4-state Potts model on the simple cubic lattice, with J₁, J₂, J₃ and J₄

The infinite simple cubic lattice consists of the integer points (x, y, z), with metric R² = x² + y² + z². Each site has one of 4 colours s, and H = Σ J δ(sᵢ, sⱼ), counting each pair once, with couplings labelled by symmetry class.

class | R² | example | pairs per site
1 | 1 | (0,0,0) to (1,0,0) | 3
2 | 2 | (0,0,0) to (1,1,0) | 6
3 | 3 | (0,0,0) to (1,1,1) | 4
4 | 4 | (0,0,0) to (2,0,0) | 3

Bound the ground-state energy per site, E₀, for (J₁, J₂, J₃, J₄) = (−8, 4, 2, 1), (3, 2, 1, −1) and (−6, 4, −2, 1).

With spatial averages P = ⟨δ(sᵢ, sⱼ)⟩, the energy per site is E = 3J₁P₁ + 6J₂P₂ + 4J₃P₃ + 3J₄P₄. An inequality that holds in every state of a small cluster can be averaged over all the cluster's symmetry images. That makes it a linear constraint on these moments in any configuration, periodic or not. Below, a, b, c, … are the values on a cluster's sites, in order, and brackets give the classes of their pairs. Each step adds a constraint that the last optimum violates, and minimizes E again. The steps were picked from a wider search, with the final certificate known.

For (−8, 4, 2, 1), E = −24P₁ + 24P₂ + 8P₃ + 3P₄. Term by term, E ≥ −24 at the moments (P₁, P₂, P₃, P₄) = (1, 0, 0, 0).
On the right triangle a (0,0,0), b (1,0,0), c (0,1,0) [ab, ac in class 1; bc in 2], weights −1, 1, 1 give ⟨Σ N²⟩ = 3 − 4P₁ + 2P₂ ≥ 1, or L₁ = 1 − 2P₁ + P₂ ≥ 0. Here N is the total weight of the sites of one colour, and 4 integers with a given sum have the least Σ N² when as equal as possible. It was −1 at the last optimum; now linear programming gives E ≥ −12 at (1/2, 0, 0, 0).
On the tetrahedron a (0,0,0), b (1,0,0), c (0,1,0), d (0,0,1) [ab, ac, ad in 1; bc, bd, cd in 2], weights −1, 1, 1, 1 give ⟨Σ N²⟩ = 4 − 6P₁ + 6P₂ ≥ 1+1, or L₂ = 1 − 3P₁ + 3P₂ ≥ 0. It was −1/2; now E ≥ −8 at (2/3, 1/3, 0, 0).
On (0,0,0), (1,0,0), (2,0,0) [ab, bc in 1; ac in 4], weights 1, −1, 1 give ⟨Σ N²⟩ = 3 − 4P₁ + 2P₄ ≥ 1, or L₃ = 1 − 2P₁ + P₄ ≥ 0. It was −1/3, but (1/2, 1/6, 0, 0) still reaches −8.
On a (−1,0,0), b (0,0,0), c (1,0,0), d (0,1,0) [ab, bc, bd in 1; ad, cd in 2; ac in 4], weights 1, −1, 1, 1 give ⟨Σ N²⟩ = 4 − 6P₁ + 4P₂ + 2P₄ ≥ 1+1, or L₄ = 1 − 3P₁ + 2P₂ + P₄ ≥ 0. It was −1/6, but (1/3, 0, 0, 0) still reaches −8.
On the centred square a (0,−1,0), b (−1,0,0), c (0,0,0), d (1,0,0), e (0,1,0) [ac, bc, cd, ce in 1; ab, ad, be, de in 2; ae, bd in 4], weights 1, 1, −1, 1, 1 give ⟨Σ N²⟩ = 5 − 8P₁ + 8P₂ + 4P₄ ≥ 1+1+1, or L₅ = 1 − 4P₁ + 4P₂ + 2P₄ ≥ 0. It was −1/3; now E ≥ −15/2 at (1/2, 1/6, 0, 1/6).
On a (0,−1,0), b (−1,0,0), c (0,0,0), d (1,0,0), e (0,1,0), f (0,0,1) [ac, bc, cd, ce, cf in 1; ab, ad, af, be, bf, de, df, ef in 2; ae, bd in 4], weights 1, 1, −2, 1, 1, 1 give ⟨Σ N²⟩ = 9 − 20P₁ + 16P₂ + 4P₄ ≥ 1+1+1, or L₆ = 3 − 10P₁ + 8P₂ + 2P₄ ≥ 0. It was −1/3, but (1/3, 0, 0, 1/6) still reaches −15/2.
On the centred octahedron a (0,0,−1), b (0,−1,0), c (−1,0,0), d (0,0,0), e (1,0,0), f (0,1,0), g (0,0,1) [ad, bd, cd, de, df, dg in 1; ab, ac, ae, af, bc, be, bg, cf, cg, ef, eg, fg in 2; ag, bf, ce in 4], weights 1, 1, 1, −1, 1, 1, 1 give ⟨Σ N²⟩ = 7 − 12P₁ + 24P₂ + 6P₄ ≥ 4+1+1+1, or L₇ = −2P₁ + 4P₂ + P₄ ≥ 0. It was −1/2; now E ≥ −7 at (1/2, 1/6, 0, 1/3).
The certificate is E + 7 = 4L₂ + L₆ + L₇ + 8P₃, in which no term is negative. From above, a search of periodic cells suggests colour 1 at (0,0,0), (0,1,2); colour 2 at (0,0,2), (0,0,3); colour 3 at (0,0,1), (0,1,1); otherwise colour 4, with periods (1,0,0), (0,2,2), (0,2,−2) (8-site cell). Per cell 12 of 24, 8 of 48, 0 of 32 and 8 of 24 pairs are alike, which matches the optimum, so E₀ = −7.
Relative to the ordering energy (a uniformly random configuration’s energy minus this one’s), 11/4 + 7 = 39/4, the gap went 174%, 51%, 10%, 10%, 10%, 5.1%, 5.1%, 0, and dropping one constraint reopens it to 21% (L₂), 3.4% (L₆) or 5.1% (L₇). As P₂ = 1/6 + (1/3)L₂ − (1/6)L₆ + (1/3)L₇, any configuration within ε of E₀ has 1/6 − (1/6)ε ≤ P₂ ≤ 1/6 + (1/3)ε.

For (3, 2, 1, −1), E = 9P₁ + 12P₂ + 4P₃ − 3P₄. With L₁ to L₇, E ≥ −3 at (0, 0, 0, 1).
On a (0,0,0), b (1,0,0), c (0,1,0), d (0,0,1), e (1,1,1) [ab, ac, ad in 1; bc, bd, be, cd, ce, de in 2; ae in 3], unit weights give ⟨Σ N²⟩ = 5 + 6P₁ + 12P₂ + 2P₃ ≥ 4+1+1+1, or L₈ = −1 + 3P₁ + 6P₂ + P₃ ≥ 0. It was −1; now E ≥ −1 at (0, 1/6, 0, 1).
On a (0,0,0), b (0,1,0), c (1,1,0), d (0,0,1), e (1,0,1) [ab, ad, bc, de in 1; ac, ae, bd, ce in 2; be, cd in 3], unit weights give ⟨Σ N²⟩ = 5 + 8P₁ + 8P₂ + 4P₃ ≥ 4+1+1+1, or L₉ = −1 + 4P₁ + 4P₂ + 2P₃ ≥ 0. It was −1/3; now E ≥ −1/2 at (0, 1/8, 1/4, 1).
On the octahedron a (0,0,0), b (0,1,0), c (1,1,0), d (0,0,1), e (1,0,1), f (1,1,1) [ab, ad, bc, cf, de, ef in 1; ac, ae, bd, bf, ce, df in 2; af, be, cd in 3], unit weights give ⟨Σ N²⟩ = 6 + 12P₁ + 12P₂ + 6P₃ ≥ 4+4+1+1, or L₁₀ = −2 + 6P₁ + 6P₂ + 3P₃ ≥ 0. It was −1/2; now E ≥ 0 at (0, 1/12, 1/2, 1).
The certificate is E = L₈ + L₁₀ + 3(1 − P₄). Take colour 1 at (0,0,0); colour 2 at (0,1,1); colour 3 at (0,1,0); otherwise colour 4, with periods (1,0,0), (0,2,0), (0,0,2) (4-site cell). Per cell 4 of 12, 0 of 24, 0 of 16 and 12 of 12 pairs are alike, and the moments are (1/3, 0, 0, 1), so E₀ = 0.
Relative to the ordering energy, 11/2, the gap went 55%, 18%, 9.1%, 0, and dropping one constraint reopens it to 6.1% (L₈) or 9.1% (L₁₀). The simpler choice of colour 1 where x + y − z ≡ 0 mod 3; colour 2 for 1; otherwise colour 3 (3-site cell) has moments (0, 1/2, 1/4, 0), so the certificate's nonzero terms are L₈ = 9/4, L₁₀ = 7/4 and 1 − P₄ = 1, and it lies 9/4 + 7/4 + 3·1 = 7 above the lower bound.

For (−6, 4, −2, 1), E = −18P₁ + 24P₂ − 8P₃ + 3P₄. With L₁ to L₁₀, E ≥ −12 at (1/2, 1/6, 1, 1/3).
On (0,0,0), (1,1,0), (0,0,1) [ac in 1; ab in 2; bc in 3], weights 1, 1, −1 give ⟨Σ N²⟩ = 3 − 2P₁ + 2P₂ − 2P₃ ≥ 1, or L₁₁ = 1 − P₁ + P₂ − P₃ ≥ 0. It was −1/3; now E ≥ −28/3 at (1/2, 1/6, 2/3, 1/3).
On a (0,0,0), b (1,0,0), c (0,1,0), d (1,1,0), e (0,0,1), f (1,0,1), g (0,1,1) [ab, ac, ae, bd, bf, cd, cg, ef, eg in 1; ad, af, ag, bc, be, ce, df, dg, fg in 2; bg, cf, de in 3], weights 1, −1, −1, 1, −1, 1, 1 give ⟨Σ N²⟩ = 7 − 18P₁ + 18P₂ − 6P₃ ≥ 1, or L₁₂ = 1 − 3P₁ + 3P₂ − P₃ ≥ 0. It was −2/3; now E ≥ −8 at (0, 0, 1, 0).
On (0,0,0), (2,0,0), (1,1,1) [ac, bc in 3; ab in 4], weights 1, 1, −1 give ⟨Σ N²⟩ = 3 − 4P₃ + 2P₄ ≥ 1, or L₁₃ = 1 − 2P₃ + P₄ ≥ 0. It was −1; now E ≥ −13/2 at (1/8, 0, 5/8, 1/4).
On a (0,0,−1), b (1,0,−1), c (0,−1,0), d (1,−1,0), e (−1,0,0), f (0,0,0), g (0,1,0), k (1,1,0), l (0,0,1), m (1,0,1), with [ab] for δ(a, b), add these lines, whose means follow the arrows:
  [ef] − ([ab] + [af] + [cd] + [cf] + [fg] + [fl] + [gk] + [lm]) → −7P₁
  2([bd] + [bf] + [bk] + [df] + [dm] + [fk] + [fm] + [km]) + [ac] + [ag] + [cl] + [gl] → 20P₂
  −([ad] + [ak] + [bc] + [bg] + [cm] + [dl] + [gm] + [kl]) → −8P₃
  2([bm] + [dk]) + [al] + [cg] → 6P₄
  [be] + [de] + [ek] + [em] − ([am] + [bl] + [ck] + [dg]) → 0, in a further class 5, with R² = 5
Over 4¹⁰ states the least sum is −2, so L₁₄ = 2 − 7P₁ + 20P₂ − 8P₃ + 6P₄ ≥ 0. It was −19/8; now E ≥ −28/5 at (2/5, 1/5, 2/5, 0).
On a (0,0,−1), b (1,0,−1), c (0,−1,0), d (1,−1,0), e (0,0,0), f (1,0,0), g (0,1,0), k (1,1,0), l (0,0,1), m (1,0,1), add:
  −2([ab] + [cd] + [gk] + [lm]) − 3([ae] + [bf] + [ce] + [df] + [eg] + [el] + [fk] + [fm]) − 4[ef] → −36P₁
  3([af] + [be] + [cf] + [de] + [ek] + [em] + [fg] + [fl]) + 2([ac] + [ag] + [bd] + [bk] + [cl] + [dm] + [gl] + [km]) → 40P₂
  −2([ad] + [ak] + [bc] + [bg] + [cm] + [dl] + [gm] + [kl]) → −16P₃
  2([al] + [bm] + [cg] + [dk]) → 8P₄
Over 4¹⁰ states the least sum is −12, so L₁₅ = 3 − 9P₁ + 10P₂ − 4P₃ + 2P₄ ≥ 0. It was −1/5; now E ≥ −262/47 at (16/47, 13/94, 37/94, 6/47).
The certificate is E + 262/47 = (21/47)L₇ + (208/47)L₁₂ + (18/47)L₁₄ + (6/47)L₁₅. Take colour 1 at (0,0,0), (2,0,0), (0,2,0), (2,2,0), (1,1,1), (1,1,2); colour 2 at (2,1,0), (0,0,1), (1,0,1), (0,2,1), (1,2,1), (2,1,2); colour 3 at (0,1,0), (0,1,1), (1,0,2), (2,0,2), (1,2,2), (2,2,2); otherwise colour 4, with periods (3,0,0), (0,3,0), (0,0,3) (27-site cell). Per cell 24 of 81, 15 of 162, 42 of 108 and 24 of 81 pairs are alike, and the moments are (8/27, 5/54, 7/18, 8/27), so −262/47 ≤ E₀ ≤ −16/3. The gap, (21/47)·(2/27) + (18/47)·(4/9) + (6/47)·(8/27) = 34/141, comes from L₇ = 2/27, L₁₄ = 4/9 and L₁₅ = 8/27. The search did not close it.
Relative to the ordering energy, 1/4 + 16/3 = 67/12, the gap went 119%, 72%, 48%, 21%, 4.8%, 4.3%, and dropping one constraint widens it to 7.9% (L₇), 30% (L₁₂), 18% (L₁₄) or 4.8% (L₁₅). The simpler choice of colour 1 at (0,0,0); colour 2 at (0,1,0); colour 3 at (1,0,0); otherwise colour 4, with periods (1,1,1), (1,−1,1), (−1,1,1) (4-site cell) has moments (0, 0, 1, 1), so the certificate's nonzero terms are L₇ = 1 and L₁₅ = 1, and it lies (21/47)·1 + (6/47)·1 = 27/47 above the lower bound.

The searches whose results were kept took 1 s.